H₄³⁺ as a zigzag, lowest π state: a two-sided bound from Temple's inequality, with the next level bounded by Sturmians

An electron moves around these fixed nuclei, with positions (x, y, z) in bohr:
  1: charge 1 at (1.75, 0.6, 0)
  2: charge 1 at (0.7, −0.35, 0)
  3: charge 1 at (−0.7, 0.35, 0)
  4: charge 1 at (−1.75, −0.6, 0)
E is the lowest level that is odd in z. In atomic units, without the constant repulsion between the nuclei, H = −∇²/2 + V, where V is the sum over the nuclei of −(charge)/(distance from the nucleus). The lowest such state is χ = z times a positive function, as it has no nodes beyond those that its symmetry forces. Since ∇²χ = 0, ∇²(χf) = χΔf, where Δf = ∇²f + 2∇χ·∇f/χ.
A variational calculation with many Gaussians gives E ≈ −1.2225 (computed). It guides the search, but the proof does not rely on it. The task is to bound E from both sides, without a basis set. Proved bounds are rounded outwards at each step, and the window comes from the printed bounds.

Let E₁ be the next level among states that are odd in z, as the lowest one is. On these states (H − E)(H − E₁) ≥ 0, as no level lies between. For a trial state with mean ⟨H⟩ < E₁ and variance σ² = ⟨H²⟩ − ⟨H⟩², that gives
  ⟨H⟩ − σ²/(E₁ − ⟨H⟩) ≤ E ≤ ⟨H⟩ (Temple's inequality).
E₁ may be replaced by a proved lower bound that is still above ⟨H⟩, but not by a variational estimate, which is too high. So first bound E₁ from below.

Let T = (k² − ∇²)/2. By the Birman–Schwinger principle, H has as many levels below −k²/2 as −kT⁻¹V has eigenvalues above k. For one nucleus of charge Z, that operator's eigenvalues are Z/n, and its eigenfunctions are the Sturmians of shell n, which are hydrogen-like orbitals that all have the exponent k. Keep the shells n ≤ N on each nucleus, and raise its other eigenvalues to Z/(N + 1). In the inner product ⟨f|T|g⟩, that gives
  −kT⁻¹V ≤ C + F,
where the number C is the sum of Z/(N + 1) over the nuclei, and F is the sum of Z(1/n − 1/(N + 1)) times the projection on each shell that is kept. F has finite rank, so its eigenvalues are those of a small matrix of the Sturmians' overlaps. These are polynomials times exponentials, such as (1 + kR) exp(−kR) for two 1s Sturmians a distance R apart. If C plus F's second largest eigenvalue on these states is at most k, then E₁ ≥ −k²/2. Each step tries one more shell on each group of nuclei, up to N = 3, and keeps the best if it gains enough. Here are the smallest such k, rounded up, as shells are added, where N is listed for the groups of nuclei {1, 4} and {2, 3}:
  N | size of the matrix | C | k | F's two largest eigenvalues | −k²/2, rounded down
  2, 2 | 4 | 1.333 | 1.52 | 0.345, 0.185 | −1.16
  3, 2 | 10 | 1.167 | 1.43 | 0.472, 0.261 | −1.03 (kept)
  2, 3 | 10 | 1.167 | 1.47 | 0.498, 0.294 | −1.09
  3, 3 | 16 | 1.000 | 1.37 | 0.638, 0.368 | −0.94 (kept)
At k = 1.37, the condition was verified in interval arithmetic, which proves E₁ ≥ −0.94.

Terms that are alike share a coefficient, and are written as sums:
  Σ is over all the nuclei
  Σ_A is over nuclei 1 and 4
  Σ_B is over nuclei 2 and 3
  Σ_K is over the pairs (1, 2) and (4, 3), 1.4 apart
  Σ_L is over the pair (2, 3), 1.6 apart
Inside a sum, a is the electron's distance from the first nucleus and b from the second. So |∇a| = 1 and Δa = 4/a, and c = ∇a·∇b is the cosine of the angle between the directions to the two nuclei. Also r² = x² + y² + z².

Now take ψ = χP, with P a combination of Slater-like functions, so that Hψ = χ(VP − ΔP/2). The variance is the mean square of Hψ/ψ − ⟨H⟩, the deviation of the local energy. The tables of regions show where that is large, but do not steer the search. Each round scans a fixed list of functions, with exponents and constants sized from the variational calculation, skipping any that are nearly combinations of those in use. Of the candidates that do not raise ⟨H⟩ too far, it keeps the one that gives the least σ². The others shown are sampled afterwards, favouring a low σ² or ⟨H⟩ but leaving out near-ties with the one kept. These rounds are only computed, and the last state is then treated rigorously.

Using the computed E, draw an exponent at random near 0.9√(−2E), and round it. Start with equal orbitals on all the nuclei, P = Σ(exp(−1.5a)).
Then ⟨H⟩ ≈ −1.154 and σ² ≈ 0.19. Temple's correction is about 0.19/0.21 ≈ 0.90.

Round 1. The variance comes from these regions:
  region | probability | share of σ² | mean deviation there
  within 0.5 of nucleus 1 or 4 | 1% | 29% | 2.7
  within 0.5 of nucleus 2 or 3 | 1% | 19% | 1.8
  in between | 94% | 51% | −0.03
  over 3 from every nucleus | 4% | 1% | −0.15
Some of the candidates have these Laplacians:
  f = exp(−2√(10 + r²)), Δf = (4r²/(10 + r²) + 2r²/((10 + r²)√(10 + r²)) − 10/√(10 + r²)) exp(−2√(10 + r²)).
  f = Σ_K(exp(−2a − 2b)), Δf = Σ_K((−8/a − 8/b + 8 + 8c) exp(−2a − 2b)).
  f = exp(−1.5√(3 + r²)), Δf = (2.25r²/(3 + r²) + 1.5r²/((3 + r²)√(3 + r²)) − 7.5/√(3 + r²)) exp(−1.5√(3 + r²)).
With the coefficients that minimize σ² for each of the 89 candidates, the results include:
  function | its coefficient | ⟨H⟩ | σ²
  exp(−2√(10 + r²)) | 680 | −1.2176 | 0.0133
  Σ_K(exp(−2a − 2b)) | −4.1 | −1.1670 | 0.142
  Σ_L(exp(−1.5b)/(2 + a) + exp(−1.5a)/(2 + b)) | 1.2 | −1.1658 | 0.179
  exp(−1.5√(3 + r²)) | 22 | −1.2204 | 0.00705
Keep exp(−1.5√(3 + r²)). Rounded, P = Σ(exp(−1.5a)) + 20 exp(−1.5√(3 + r²)).
Then ⟨H⟩ ≈ −1.221 and σ² ≈ 0.0072. Temple's correction is about 0.0072/0.28 ≈ 0.026.

Round 2. The variance comes from these regions:
  region | probability | share of σ² | mean deviation there
  within 0.5 of nucleus 1 or 4 | under 0.5% | 29% | 0.9
  within 0.5 of nucleus 2 or 3 | under 0.5% | 2% | −0.07
  in between | 93% | 69% | within ±0.005
  over 3 from every nucleus | 7% | under 0.5% | 0.004
Some of the candidates have these Laplacians:
  f = Σ_K(a exp(−1.5b)), Δf = Σ_K((4/a − 6a/b + 2.25a − 3c) exp(−1.5b)).
  f = Σ_K((a − b) exp(−1.5a)), Δf = Σ_K((4/a − 4/b − 9 + 6b/a + 2.25a − 2.25b + 3c) exp(−1.5a)).
  f = Σ_K(exp(−0.75a − 0.75b)), Δf = Σ_K((−3/a − 3/b + 1.125 + 1.125c) exp(−0.75a − 0.75b)).
  f = z² exp(−1.5√(3 + r²))/(3 + r²), Δf = (6/(3 + r²) − 13.5z²/((3 + r²)√(3 + r²)) − 18z²/(3 + r²)² + 2.25r²z²/(3 + r²)² + 7.5r²z²/((3 + r²)²√(3 + r²)) + 8r²z²/(3 + r²)³) exp(−1.5√(3 + r²)).
  f = Σ_K((a² − b²) exp(−2a)), Δf = Σ_K((−16a + 8b²/a + 4a² − 4b² + 8bc) exp(−2a)).
  f = y² exp(−2√(10 + r²)), Δf = (2 + 4r²y²/(10 + r²) + 2r²y²/((10 + r²)√(10 + r²)) − 18y²/√(10 + r²)) exp(−2√(10 + r²)).
  f = Σ_A(a exp(−4a)), Δf = Σ_A((4/a − 24 + 16a) exp(−4a)).
With the coefficients that minimize σ² for each of the 88 candidates, the results include:
  function | its coefficient | ⟨H⟩ | σ²
  Σ_K(a exp(−1.5b)) | no gain (meaning under about 1%)
  Σ_K((a − b) exp(−1.5a)) | 0.31 | −1.2216 | 0.00234
  Σ_K(exp(−0.75a − 0.75b)) | 4.3 | −1.2217 | 0.00312
  z² exp(−1.5√(3 + r²))/(3 + r²) | −5.8 | −1.2209 | 0.00552
  Σ_K((a² − b²) exp(−2a)) | 0.18 | −1.2215 | 0.00274
  y² exp(−2√(10 + r²)) | no gain
  Σ_A(a exp(−4a)) | −0.96 | −1.2208 | 0.00639
Keep Σ_K((a − b) exp(−1.5a)). Rounded, P = Σ(exp(−1.5a)) + 15 exp(−1.5√(3 + r²)) + 0.3 Σ_K((a − b) exp(−1.5a)).
Then ⟨H⟩ ≈ −1.2216 and σ² ≈ 0.0023. Temple's correction is about 0.0023/0.28 ≈ 0.0082.

Round 3. The variance comes from these regions:
  region | probability | share of σ² | mean deviation there
  within 0.5 of nucleus 1 or 4 | under 0.5% | 1% | 0.10
  within 0.5 of nucleus 2 or 3 | 1% | 26% | 0.21
  in between | 92% | 73% | −0.001
  over 3 from every nucleus | 7% | under 0.5% | −0.002
Some of the candidates have these Laplacians:
  f = Σ_B(exp(−2a)), Δf = Σ_B((4 − 8/a) exp(−2a)).
  f = Σ_K(exp(−1.5a)/(2 + b)), Δf = Σ_K((−6/(a(2 + b)) + 2.25/(2 + b) − 4/(b(2 + b)²) + 3c/(2 + b)² + 2/(2 + b)³) exp(−1.5a)).
  f = Σ_B(a exp(−2a)), Δf = Σ_B((4/a − 12 + 4a) exp(−2a)).
  f = Σ_K(exp(−1.2a − 0.3b)), Δf = Σ_K((−4.8/a − 1.2/b + 0.09(17 + 8c)) exp(−1.2a − 0.3b)).
  f = Σ_K(exp(−a − b)), Δf = Σ_K((−4/a − 4/b + 2 + 2c) exp(−a − b)).
  f = Σ_L((a − b) exp(−1.5a) + (b − a) exp(−1.5b)), Δf = Σ_L((4/a − 4/b − 9 + 6b/a + 2.25a − 2.25b + 3c) exp(−1.5a) + (−4/a + 4/b − 9 + 6a/b − 2.25a + 2.25b + 3c) exp(−1.5b)).
With the coefficients that minimize σ² for each of the 87 candidates, the results include:
  function | its coefficient | ⟨H⟩ | σ²
  Σ_B(exp(−2a)) | −0.29 | −1.22203 | 0.00138
  Σ_K(exp(−1.5a)/(2 + b)) | 1.1 | −1.22179 | 0.00177
  Σ_B(a exp(−2a)) | 0.31 | −1.22149 | 0.00205
  Σ_K(exp(−1.2a − 0.3b)) | 0.58 | −1.22209 | 0.00140
  Σ_K(exp(−0.75a − 0.75b)) | 1.3 | −1.22206 | 0.00131
  Σ_K(exp(−a − b)) | 0.76 | −1.22160 | 0.00193
  Σ_L((a − b) exp(−1.5a) + (b − a) exp(−1.5b)) | 0.18 | −1.22201 | 0.00114
Keep Σ_L((a − b) exp(−1.5a) + (b − a) exp(−1.5b)). Rounded, P = Σ(exp(−1.5a)) + 10 exp(−1.5√(3 + r²)) + 0.37 Σ_K((a − b) exp(−1.5a)) + 0.18 Σ_L((a − b) exp(−1.5a) + (b − a) exp(−1.5b)).
Then ⟨H⟩ ≈ −1.2220 and σ² ≈ 0.0011. Temple's correction is about 0.0011/0.28 ≈ 0.0039.

Round 4. The variance comes from these regions:
  region | probability | share of σ² | mean deviation there
  within 0.5 of nucleus 1 or 4 | under 0.5% | 6% | 0.11
  within 0.5 of nucleus 2 or 3 | 1% | 8% | 0.08
  in between | 93% | 85% | within ±0.0005
  over 3 from every nucleus | 6% | 1% | −0.010
Some of the candidates have these Laplacians:
  f = Σ_K(exp(−1.5a − 0.75b)), Δf = Σ_K((−6/a − 3/b + 2.8125 + 2.25c) exp(−1.5a − 0.75b)).
  f = x² exp(−1.5√(3 + r²))/(3 + r²), Δf = (2/(3 + r²) − 13.5x²/((3 + r²)√(3 + r²)) − 18x²/(3 + r²)² + 2.25r²x²/(3 + r²)² + 7.5r²x²/((3 + r²)²√(3 + r²)) + 8r²x²/(3 + r²)³) exp(−1.5√(3 + r²)).
  f = Σ_L((a − b)² exp(−0.75a − 0.75b)), Δf = Σ_L((8(a − b)/a − 3(a − b)²/a − 8(a − b)/b − 3(a − b)²/b + 4(1 − c) + 1.125(1 + c)(a − b)²) exp(−0.75a − 0.75b)).
  f = x² exp(−2√(3 + r²)), Δf = (2 + 4r²x²/(3 + r²) + 2r²x²/((3 + r²)√(3 + r²)) − 18x²/√(3 + r²)) exp(−2√(3 + r²)).
  f = z² exp(−1.5√(10 + r²))/(10 + r²), Δf = (6/(10 + r²) − 13.5z²/((10 + r²)√(10 + r²)) − 18z²/(10 + r²)² + 2.25r²z²/(10 + r²)² + 7.5r²z²/((10 + r²)²√(10 + r²)) + 8r²z²/(10 + r²)³) exp(−1.5√(10 + r²)).
With the coefficients that minimize σ² for each of the 86 candidates, the results include:
  function | its coefficient | ⟨H⟩ | σ²
  Σ_K(exp(−1.5a − 0.75b)) | no gain
  x² exp(−1.5√(3 + r²))/(3 + r²) | 4.3 | −1.22230 | 4.64×10⁻⁴
  Σ_L((a − b)² exp(−0.75a − 0.75b)) | 0.24 | −1.22201 | 0.00111
  x² exp(−2√(3 + r²)) | 2.0 | −1.22226 | 5.84×10⁻⁴
  z² exp(−1.5√(10 + r²))/(10 + r²) | no gain
Keep x² exp(−1.5√(3 + r²))/(3 + r²). Rounded, P = Σ(exp(−1.5a)) + 12 exp(−1.5√(3 + r²)) + 0.35 Σ_K((a − b) exp(−1.5a)) + 0.18 Σ_L((a − b) exp(−1.5a) + (b − a) exp(−1.5b)) + 4.3x² exp(−1.5√(3 + r²))/(3 + r²).
Then ⟨H⟩ ≈ −1.2223 and σ² ≈ 4.8×10⁻⁴. Temple's correction is about 4.8×10⁻⁴/0.28 ≈ 0.0017.

Round 5. The variance comes from these regions:
  region | probability | share of σ² | mean deviation there
  within 0.5 of nucleus 1 or 4 | under 0.5% | 7% | 0.04
  within 0.5 of nucleus 2 or 3 | 1% | 3% | −0.04
  in between | 93% | 88% | 0.001
  over 3 from every nucleus | 6% | 2% | −0.009
Some of the candidates have these Laplacians:
  f = Σ_K(exp(−1.5b)/(2 + a)), Δf = Σ_K((−6/(b(2 + a)) + 2.25/(2 + a) − 4/(a(2 + a)²) + 3c/(2 + a)² + 2/(2 + a)³) exp(−1.5b)).
  f = Σ_L(exp(−0.75a − 0.75b)), Δf = Σ_L((−3/a − 3/b + 1.125 + 1.125c) exp(−0.75a − 0.75b)).
  f = Σ_B(a² exp(−2a)), Δf = Σ_B((10 − 16a + 4a²) exp(−2a)).
  f = Σ_B(exp(−1.5a)), Δf = Σ_B((2.25 − 6/a) exp(−1.5a)).
  f = y² exp(−2√(3 + r²)), Δf = (2 + 4r²y²/(3 + r²) + 2r²y²/((3 + r²)√(3 + r²)) − 18y²/√(3 + r²)) exp(−2√(3 + r²)).
With the coefficients that minimize σ² for each of the 85 candidates, the results include:
  function | its coefficient | ⟨H⟩ | σ²
  Σ_K(exp(−1.5b)/(2 + a)) | 0.92 | −1.22228 | 3.82×10⁻⁴
  Σ_L(exp(−0.75a − 0.75b)) | 0.27 | −1.22228 | 4.29×10⁻⁴
  Σ_L((a − b)² exp(−0.75a − 0.75b)) | no gain
  Σ_B(a² exp(−2a)) | −0.24 | −1.22234 | 3.32×10⁻⁴
  Σ_B(exp(−1.5a)) | 0.13 | −1.22228 | 4.29×10⁻⁴
  y² exp(−2√(3 + r²)) | 0.51 | −1.22235 | 4.09×10⁻⁴
Keep Σ_B(a² exp(−2a)). Rounded, P = Σ(exp(−1.5a)) + 15.5 exp(−1.5√(3 + r²)) + 0.32 Σ_K((a − b) exp(−1.5a)) + 0.18 Σ_L((a − b) exp(−1.5a) + (b − a) exp(−1.5b)) + 7x² exp(−1.5√(3 + r²))/(3 + r²) − 0.24 Σ_B(a² exp(−2a)).
Then ⟨H⟩ ≈ −1.2223 and σ² ≈ 3.3×10⁻⁴. Temple's correction is about 3.3×10⁻⁴/0.28 ≈ 0.0012.

Round 6. The variance comes from these regions:
  region | probability | share of σ² | mean deviation there
  within 0.5 of nucleus 1 or 4 | under 0.5% | 4% | 0.04
  within 0.5 of nucleus 2 or 3 | 1% | 1% | −0.011
  in between | 93% | 92% | within ±0.0005
  over 3 from every nucleus | 6% | 3% | −0.004
Some of the candidates have these Laplacians:
  f = y² exp(−1.5√(3 + r²))/(3 + r²), Δf = (2/(3 + r²) − 13.5y²/((3 + r²)√(3 + r²)) − 18y²/(3 + r²)² + 2.25r²y²/(3 + r²)² + 7.5r²y²/((3 + r²)²√(3 + r²)) + 8r²y²/(3 + r²)³) exp(−1.5√(3 + r²)).
  f = x² exp(−1.5√(10 + r²))/(10 + r²), Δf = (2/(10 + r²) − 13.5x²/((10 + r²)√(10 + r²)) − 18x²/(10 + r²)² + 2.25r²x²/(10 + r²)² + 7.5r²x²/((10 + r²)²√(10 + r²)) + 8r²x²/(10 + r²)³) exp(−1.5√(10 + r²)).
With the coefficients that minimize σ² for each of the 84 candidates, the results include:
  function | its coefficient | ⟨H⟩ | σ²
  y² exp(−1.5√(3 + r²))/(3 + r²) | 1.7 | −1.22243 | 2.03×10⁻⁴
  z² exp(−1.5√(10 + r²))/(10 + r²) | no gain
  y² exp(−2√(3 + r²)) | 1.0 | −1.22244 | 1.89×10⁻⁴
  x² exp(−1.5√(10 + r²))/(10 + r²) | −9.4 | −1.22235 | 3.15×10⁻⁴
Keep y² exp(−2√(3 + r²)). Rounded, P = Σ(exp(−1.5a)) + 16 exp(−1.5√(3 + r²)) + 0.32 Σ_K((a − b) exp(−1.5a)) + 0.2 Σ_L((a − b) exp(−1.5a) + (b − a) exp(−1.5b)) + 8x² exp(−1.5√(3 + r²))/(3 + r²) − 0.34 Σ_B(a² exp(−2a)) + y² exp(−2√(3 + r²)).
Then ⟨H⟩ ≈ −1.22244 and σ² ≈ 1.9×10⁻⁴. Temple's correction is about 1.9×10⁻⁴/0.28 ≈ 6.8×10⁻⁴.
One more round still finds a gain, but only six rounds were planned, so stop here.

For the last state kept, integration with interval arithmetic on boxes, with separate bounds at the nuclei and far away, gives −1.222497 ≤ ⟨H⟩ ≤ −1.222380 and σ² ≤ 1.96×10⁻⁴. Temple's correction is at most 1.96×10⁻⁴/0.282 ≤ 6.96×10⁻⁴, which proves −1.223193 ≤ E ≤ −1.222380, a window of 8.1×10⁻⁴.